Ising model on the pyrochlore lattice, with J₁, J₂, J₃, J₃′, J₅ and h

The infinite pyrochlore lattice has sites (0,0,0), (1,1,0), (1,0,1), (0,1,1), repeated with periods (2,2,0), (2,0,2) and (0,2,2), with metric R² = x² + y² + z². Each site has a spin σ = ±1, and H = Σ J σᵢσⱼ − Σ h σᵢ, counting each pair once, with couplings labelled by symmetry class.

class | R² | example | pairs per site
1 | 2 | (0,0,0) to (1,1,0) | 3
2 | 6 | (0,0,0) to (2,−1,1) | 6
3 | 8 | (0,0,0) to (−2,2,0), no site at its midpoint | 3
3′ | 8 | (0,0,0) to (2,2,0), a site at its midpoint | 3
5 | 14 | (0,0,0) to (3,2,1) | 12

Bound the ground-state energy per site, E₀, for (J₁, J₂, J₃, J₃′, J₅, h) = (5, −1, 1, 1, −1, 21), (−6, 3, −1, 1, 1, 24), (6, 4, 2, 1, −1, 39) and (20, 13, −7, 13, 4, 138).

With spatial averages M = ⟨σ⟩ and C = ⟨σᵢσⱼ⟩, the energy per site is E = 3J₁C₁ + 6J₂C₂ + 3J₃C₃ + 3J₃′C₃′ + 12J₅C₅ − hM. An inequality that holds in every state of a small cluster can be averaged over all the cluster's symmetry images. That makes it a linear constraint on these moments in any configuration, periodic or not. Below, a, b, c, … are the values on a cluster's sites, in order, and brackets give the classes of their pairs. Each step adds a constraint that the last optimum violates, and minimizes E again. The steps were picked from a wider search, with the final certificate known.

For (5, −1, 1, 1, −1, 21), E = −21M + 15C₁ − 6C₂ + 3C₃ + 3C₃′ − 12C₅. Term by term, E ≥ −60 at the moments (M, C₁, C₂, C₃, C₃′, C₅) = (1, −1, 1, −1, −1, 1).
On the pair a (0,0,0), b (1,1,0) [in class 1], L₁ = ⟨(1−a)(1−b)⟩ = 1 − 2M + C₁ ≥ 0. It was −2 at the last optimum; now linear programming gives E ≥ −39 at (0, −1, 1, −1, −1, 1).
On the triangle a (0,0,0), b (1,1,0), c (3,−2,1) [ab in class 1; ac, bc in 5], ⟨(a+b−c)²⟩ = 3 + 2C₁ − 4C₅ ≥ 1, as the sum is odd, so L₂ = 1 + C₁ − 2C₅ ≥ 0. It was −2; now E ≥ −30 at (1, 1, 1, −1, −1, 1).
On (0,0,0), (2,2,0) [in class 3′], L₃ = ⟨(1−a)(1−b)⟩ = 1 − 2M + C₃′ ≥ 0. It was −2; now E ≥ −27 at (0, −1, 1, −1, −1, 0).
On (0,0,0), (1,1,0), (2,−1,1) [ab in 1; ac, bc in 2], (a+b−c)² ≥ 1 gives L₄ = 1 + C₁ − 2C₂ ≥ 0. It was −2; now E ≥ −24 at (1, 1, 1, −1, 1, 1).
On (0,0,0), (−2,2,0) [in class 3], L₅ = ⟨(1−a)(1−b)⟩ = 1 − 2M + C₃ ≥ 0. It was −2; now E ≥ −21 at (0, −1, 0, −1, −1, 0).
On (0,0,0), (−2,2,0), (−2,0,2) [all pairs in class 3], (a+b+c)² ≥ 1 gives L₆ = 1 + 3C₃ ≥ 0. It was −2; now E ≥ −20 at (1/3, −1/3, 1/3, −1/3, −1/3, 1/3).
On the regular tetrahedron a (0,0,0), b (1,1,0), c (1,0,1), d (0,1,1) [all pairs in class 1], ⟨(a+b+c+d−1)²⟩ = 5 − 8M + 12C₁ ≥ 1, so L₇ = 1 − 2M + 3C₁ ≥ 0. It was −2/3; now E ≥ −39/2 at (1/2, 0, 1/2, 0, 0, 1/2).
The certificate is E + 39/2 = (15/4)L₁ + 6L₂ + 3L₃ + 3L₄ + 3L₅ + (3/4)L₇, in which no term is negative. From above, a search of periodic cells suggests σ = −1 only at (0,0,0), (2,3,1), (3,1,2), (1,2,3), with periods (4,0,0), (0,4,0), (0,0,4) (16-site cell). Per cell 24 of 48, 24 of 96, 24 of 48, 24 of 48 and 48 of 192 pairs are antiparallel, which matches the optimum, so E₀ = −39/2.
Relative to the ordering energy (a uniformly random configuration’s energy minus this one’s), 39/2, the gap went 208%, 100%, 54%, 38%, 23%, 7.7%, 2.6%, 0, and dropping one constraint reopens it to 13% (L₁), 31% (L₂), 23% (L₃), 15% (L₄), 13% (L₅) or 2.6% (L₇). For general couplings the multipliers are (3h − 6J₁ − 6J₂ − 18J₃ − 18J₃′ − 12J₅)/4 on L₁, −6J₅ on L₂, 3J₃′ on L₃, −3J₂ on L₄, 3J₃ on L₅ and (6J₁ + 6J₂ + 6J₃ + 6J₃′ + 12J₅ − h)/4 on L₇. Varying h alone, the proof holds for 16 ≤ h ≤ 24. Above 24 the structure is beaten by σ = +1 everywhere, with moments (1, 1, 1, 1, 1, 1).

For (−6, 3, −1, 1, 1, 24), E = −24M − 18C₁ + 18C₂ − 3C₃ + 3C₃′ + 12C₅. With L₁ to L₇, E ≥ −72 at (1, 1, −1, 1, 1, −1).
On (0,0,0), (3,2,1) [in class 5], L₈ = ⟨(1−a)(1−b)⟩ = 1 − 2M + C₅ ≥ 0. It was −2; now E ≥ −54 at (0, 1, −1, 1, −1, −1).
On (−1,−1,0), (0,0,0), (1,0,1) [ab, bc in 1; ac in 2], (a−b+c)² ≥ 1 gives L₉ = 1 − 2C₁ + C₂ ≥ 0. It was −2; now E ≥ −36 at (0, 0, −1, 1, −1, −1).
On (3,1,−2), (0,0,0), (2,3,1) [all pairs in class 5], (a+b+c)² ≥ 1 gives L₁₀ = 1 + 3C₅ ≥ 0. It was −2; now E ≥ −34 at (1/3, 0, −1, 1, −1/3, −1/3).
On (0,0,0), (2,−1,1) [in class 2], L₁₁ = ⟨(1−a)(1−b)⟩ = 1 − 2M + C₂ ≥ 0. It was −2/3; now E ≥ −28 at (1/3, 1/3, −1/3, 1, −1/3, −1/3).
On (0,0,0), (−2,2,0), (1,0,1) [ac in 1; ab in 3; bc in 5], (b+c−a)² ≥ 1 gives L₁₂ = 1 − C₁ − C₃ + C₅ ≥ 0. It was −2/3; now E ≥ −27 at (0, 0, −1, 2/3, −1, −1/3).
On (2,2,0), (1,0,1), (3,1,2) [all pairs in class 2], (a+b+c)² ≥ 1 gives L₁₃ = 1 + 3C₂ ≥ 0. It was −2; now E ≥ −26 at (1/3, 1/3, −1/3, 1/3, −1/3, −1/3).
On the tetrahedron a (0,0,0), b (2,3,1), c (3,1,2), d (1,2,3) [bc, bd, cd in 2; ab, ac, ad in 5], ⟨(a+b+c+d−1)²⟩ = 5 − 8M + 6C₂ + 6C₅ ≥ 1, so L₁₄ = 2 − 4M + 3C₂ + 3C₅ ≥ 0. It was −4/3; now E ≥ −45/2 at (1/2, 1/2, 0, 1/2, 0, 0).
On a (0,0,0), b (1,1,0), c (2,2,0), d (3,1,2) [ab, bc in 1; cd in 2; bd in 3; ac in 3′; ad in 5], ⟨(a−b+c+d−1)²⟩ = 5 − 4M − 4C₁ + 2C₂ − 2C₃ + 2C₃′ + 2C₅ ≥ 1, so L₁₅ = 2 − 2M − 2C₁ + C₂ − C₃ + C₃′ + C₅ ≥ 0. It was −1/2; now E ≥ −21 at (1/2, 1/2, 0, 1/2, 1/2, 0).
The certificate is E + 21 = (9/4)L₈ + 6L₉ + (9/4)L₁₁ + (9/4)L₁₄ + 3L₁₅. Take σ = −1 only at (0,0,0), (1,1,0), (1,0,1), (0,1,1), with periods (4,0,0), (0,4,0), (0,0,4) (16-site cell). Per cell 12 of 48, 48 of 96, 24 of 48, 24 of 48 and 96 of 192 pairs are antiparallel, and the moments are (1/2, 1/2, 0, 0, 0, 0), so E₀ = −21.
Relative to the ordering energy, 21, the gap went 243%, 157%, 71%, 62%, 33%, 29%, 24%, 7.1%, 0, and dropping one constraint reopens it to 3.9% (L₈), 33% (L₉), 6.1% (L₁₁), 14% (L₁₄) or 7.1% (L₁₅). The simpler choice of σ = −1 only where y ≡ 0, 1 mod 4 (8-site cell) has moments (0, 1/3, −1/3, −1/3, −1/3, −1/3), so the certificate's nonzero terms are L₈ = 2/3, L₁₁ = 2/3 and L₁₅ = 2/3, and it lies (9/4)·(2/3) + (9/4)·(2/3) + 3·(2/3) = 5 above the lower bound.

For (6, 4, 2, 1, −1, 39), E = −39M + 18C₁ + 24C₂ + 6C₃ + 3C₃′ − 12C₅. With L₁ to L₁₅, E ≥ −94/3 at (1/3, −1/9, −1/3, −1/3, −1/3, 4/9).
On a (2,1,−1), b (0,0,0), c (2,2,0), d (1,0,1), e (0,1,1) [ac, bd, be, de in 1; ab, ad, cd, ce in 2; ae, bc in 3′], ⟨(a+b+c+d+e−2)²⟩ = 9 − 20M + 8C₁ + 8C₂ + 4C₃′ ≥ 1, so L₁₆ = 2 − 5M + 2C₁ + 2C₂ + C₃′ ≥ 0. It was −8/9; now E ≥ −86/3 at (1/3, −1/9, −1/3, −1/3, 5/9, 4/9).
On a (1,1,0), b (2,2,0), c (1,0,1), d (3,2,1), e (2,0,2), f (3,1,2), g (0,3,3), add these lines, whose means follow the arrows:
  2g − 2(a + b + c + d + e + f) → −10M
  ab + ac + bd + ce + df + ef → 6C₁
  ad + ae + bc + bf + cf + de → 6C₂
  af + be + cd → 3C₃
  −(ag + bg + cg + dg + eg + fg) → −6C₅
Over 2⁷ states the least sum is −5, so L₁₇ = 5 − 10M + 6C₁ + 6C₂ + 3C₃ − 6C₅ ≥ 0. It was −14/3; now E ≥ −58/3 at (1/3, −1/9, −1/3, 5/9, 5/9, 1/9).
The certificate is E + 58/3 = 2L₁₁ + (4/3)L₁₃ + 3L₁₆ + 2L₁₇. Take σ = −1 only where z ≡ 0 mod 3 (12-site cell). Per cell 16 of 36, 48 of 72, 16 of 36, 16 of 36 and 64 of 144 pairs are antiparallel, and the moments are (1/3, 1/9, −1/3, 1/9, 1/9, 1/9), so E₀ = −58/3.
Relative to the ordering energy, 58/3, the gap went 62%, 48%, 0, and dropping one constraint reopens it to 4.6% (L₁₁), 14% (L₁₃), 14% (L₁₆) or 48% (L₁₇). The simpler choice of σ = −1 only at (0,1,1), (1,4,1), with periods (2,0,2), (0,2,2), (2,2,−4) (8-site cell) has moments (1/2, 0, 1/6, 1/3, 2/3, 1/6), so the certificate's nonzero terms are L₁₁ = 1/6, L₁₃ = 3/2, L₁₆ = 1/2 and L₁₇ = 1, and it lies 2·(1/6) + (4/3)·(3/2) + 3·(1/2) + 2·1 = 35/6 above the lower bound.

For (20, 13, −7, 13, 4, 138), E = −138M + 60C₁ + 78C₂ − 21C₃ + 39C₃′ + 48C₅. With L₁ to L₁₇, E ≥ −1244/11 at (−1/11, −13/33, −1/3, 1, −1, −1/3).
On the rectangle a (0,0,0), b (2,2,0), c (1,−1,2), d (3,1,2) [ac, bd in 2; ab, cd in 3′; ad, bc in 5], ⟨(a+b+c+d−1)²⟩ = 5 − 8M + 4C₂ + 4C₃′ + 4C₅ ≥ 1, so L₁₈ = 1 − 2M + C₂ + C₃′ + C₅ ≥ 0. It was −16/33; now E ≥ −872/9 at (1/9, −7/27, −1/3, 1, −7/27, −5/27).
On a (1,2,−1), b (−1,−1,0), c (0,0,0), d (1,1,0), e (1,0,1), f (2,0,2), add:
  −(a + b + c + d + e + f) → −6M
  ad + bc + cd + ce + de + ef → 6C₁
  ac + be + df → 3C₂
  ae + bd + cf → 3C₃′
  ab + af + bf → 3C₅
Over 2⁶ states the least sum is −3, so L₁₉ = 1 − 2M + 2C₁ + C₂ + C₃′ + C₅ ≥ 0. It was −14/27; now E ≥ −1126/13 at (3/13, −1/39, −1/3, 1, −5/39, −1/39).
On a (1,1,0), b (2,2,0), c (1,0,1), d (3,2,1), e (2,0,2) [ab, ac, bd, ce in 1; ad, ae, bc, de in 2; be, cd in 3], ⟨(a−b−c+d+e)²⟩ = 5 − 8C₁ + 8C₂ − 4C₃ ≥ 1, so L₂₀ = 1 − 2C₁ + 2C₂ − C₃ ≥ 0. It was −8/13; now E ≥ −250/3 at (1/3, −1/9, −1/9, 1, 1/9, −1/9).
On a (3,0,−1), b (2,1,−1), c (0,0,0), d (1,1,0), e (2,2,0), f (1,0,1), g (0,1,1), k (1,−1,2), add:
  −2(a + b + c + d + e + g + k) → −14M
  ab + bd + be + cd + cf + cg + de + dg → 8C₁
  ad + ae + bc + ck + eg + gk → 6C₂
  −af → −C₃
  bg + ce + dk → 3C₃′
  ag + ak + bk + ek → 4C₅
Over 2⁸ states the least sum is −6, so L₂₁ = 6 − 14M + 8C₁ + 6C₂ − C₃ + 3C₃′ + 4C₅ ≥ 0. It was −4/3; now E ≥ −75 at (1/4, 0, 0, 1, −1/2, 0).
The certificate is E + 75 = (5/2)L₃ + 4L₁₂ + (5/2)L₁₈ + (23/2)L₁₉ + (19/2)L₂₀ + (15/2)L₂₁. Take σ = −1 only at (0,0,0), (1,1,0), (−2,2,0), (−1,3,0), (1,0,1), (3,2,1), (0,−2,2), (−2,0,2), (3,1,2), (1,3,2), (−1,0,3), (1,2,3), with periods (4,4,0), (4,0,4), (0,4,4) (32-site cell). Per cell 48 of 96, 96 of 192, 0 of 96, 72 of 96 and 192 of 384 pairs are antiparallel, which matches the optimum, so E₀ = −75.
Relative to the ordering energy, 75, the gap went 51%, 29%, 15%, 11%, 0, and dropping one constraint reopens it to 0.67% (L₁₂), 8.0% (L₁₉), 7.3% (L₂₀) or 11% (L₂₁). Dropping just L₃ or L₁₈ costs nothing. As C₃ = 1 − (2/3)L₃ − (2/3)L₁₂ + (4/3)L₁₈ − (2/3)L₁₉ − (1/3)L₂₀, and C₃ ≤ 1 always, any configuration within ε of E₀ has 1 − (4/15)ε ≤ C₃ ≤ 1.

The searches whose results were kept took 2 s.